Local energies of the spin-(½, 1) XXZ comb with single-ion anisotropy

Each cell n ∈ ℤ has spins aₙ and bₙ of lengths ½ and 1 (ħ = 1), and

H = Σₙ [aˣₙaˣₙ₊₁ + aʸₙaʸₙ₊₁ + 2 aᶻₙaᶻₙ₊₁ + 1.5 (aˣₙbˣₙ + aʸₙbʸₙ) + 3 aᶻₙbᶻₙ − 0.5 (bᶻₙ)²].

Bound the ground-state energy per cell, e, by Barta's inequality with Jastrow functions.

Bounds are rounded outwards (lower ones down, upper ones and ⟨H⟩ up). Gaps come from the printed bounds.

Turning a₁, b₂, a₃, b₄, … by π about z leaves no positive off-diagonal element. The ground state is then nonnegative, so for any ψ > 0, e is an average of the local energy Hψ/ψ per cell over configurations, and at least its minimum. For spins of length s and z component m, put ψ = φ Π √binomial(2s, s + m). A step from m to m ± 1 then contributes s ∓ m in place of a square root. A pattern lists the sites in the order a₁, b₁, a₂, … and repeats. In patterns, +, 0 and − are m = 1, 0 and −1.

For φ = 1 the local energy is 1.5 on ↑+, −0.25 on ↑0, −3 on ↑−, 0.625 on ↑+↑0, −3.125 on ↑0↓+ and −4.5 on ↑−↓+, and a search of all patterns finds nothing lower than −4.5.

For φ = Πₙ u^((bᶻₙ)²), lowering aᶻₙ and raising aᶻₙ₊₁ multiplies φ by 1; lowering aᶻₙ and raising bᶻₙ, by u^(2bᶻₙ + 1) (with the values before the move).

pattern | local energy | at u = 3
↑+ | 1.5 | 1.5000
↑0 | 0.5 − 0.75u | −1.7500
↑− | −1.5 − 1.5u⁻¹ | −2.0000
↑+↑0 | 1 − 0.375u | −0.1250
↑0↓+ | −2 − 0.75u⁻¹ − 0.375u | −3.3750
↑0↓0 | −1 − 0.75u | −3.2500
↑−↓+ | −3 − 1.5u⁻¹ | −3.5000

Each piece of the local energy depends on at most three consecutive spins, so a configuration is a path through overlapping words, and the lowest is a cycle. The table shows a few, including the lowest from a search of them all, the pattern ↑−↓+, so e ≥ −3.5.

For φ = Πₙ u^(2 aᶻₙbᶻₙ) v^((bᶻₙ)²) w^(2 bᶻₙaᶻₙ₊₁), lowering aᶻₙ and raising aᶻₙ₊₁ multiplies φ by u^(−2bᶻₙ + 2bᶻₙ₊₁) w^(−2bᶻₙ₋₁ + 2bᶻₙ); lowering aᶻₙ and raising bᶻₙ, by u^(−2bᶻₙ − 1) v^(2bᶻₙ + 1) w^(−2bᶻₙ₋₁ + 2aᶻₙ₊₁).

pattern | local energy | at u = 4/5, v = 2, w = 5/4
↑+ | 1.5 | 1.5000
↑0 | 0.5 − 0.75u⁻¹vw | −1.8438
↑− | −1.5 − 1.5uv⁻¹w³ | −2.6719
↑+↑0 | 1 − 0.375u⁻¹vw⁻¹ | 0.2500
↑+↓− | 0.5 − 0.5u⁻⁴w⁴ | −2.4802
↑0↑− | −0.5 − 0.375u⁻¹vw³ − 0.75uv⁻¹w | −2.7061
↑−↓+ | −2.5 − 1.5uv⁻¹w⁻³ − 0.5u⁴w⁻⁴ | −2.8911
↑0↓+↓0↑− | −1 − 0.375u⁻¹vw − 0.75uv⁻¹w − 0.25u²w² | −2.7969

With words of five spins, the search finds no cycle below the pattern ↑−↓+, so e ≥ −2.8911.

A matrix-product state of bond dimension 32 gives e ≤ −2.80023. Each row below optimizes one factor for every product of z components of its type and of even degree. Distances count places in the order above. The factors printed above were simplified, so a row of the same type can do better. A gap is the distance to −2.80023 as a fraction of that bound's depth below the infinite-temperature energy of −1/3.

products | factors | e ≥ | gap | some lowest patterns | ⟨H⟩ in ψ | time
one site | 1 | −3.458 | 27% | ↑0↓0, ↑−↓+ | −1.126 | 0.01 s
pairs, distance ≤ 1 | 3 | −2.857 | 2.3% | ↑+↓−, ↑−↓+, ↓+↓0 | −1.833 | 0.02 s
pairs, distance ≤ 2 | 5 | −2.819 | 0.76% | ↑0, ↓0, ↑+↓− | −2.415 | 0.04 s
pairs, distance ≤ 3 | 7 | −2.816 | 0.64% | ↑+↓−, ↑−↓+, ↑+↑+↓−↓− | −2.429 | 0.07 s
pairs, distance ≤ 4 | 9 | −2.815 | 0.60% | ↑+↓−, ↑−↓+, ↑+↑+↓−↓− | −2.429 | 0.5 s
degree ≤ 4, distance ≤ 2 | 9 | −2.8090 | 0.36% | ↓+, ↑+↓−, ↑0↓0 | −2.437 | 0.06 s
degree ≤ 4, distance ≤ 3 | 19 | −2.8020 | 0.072% | ↓+, ↑+↓−, ↑0↓0 | −2.540 | 0.7 s

So local energies and that state give −2.8020 ≤ e ≤ −2.80023. The lower bound comes from the optimized factors of the row “degree ≤ 4, distance ≤ 3”, by a separate certificate that is not printed. For comparison, locally translation-invariant density matrices on seven spins give e ≥ −2.80043 (1 s), a gap of 0.00020, which is 8.9 times narrower than the 0.00177 of local energies. Altogether, with those density matrices, −2.80043 ≤ e ≤ −2.80023.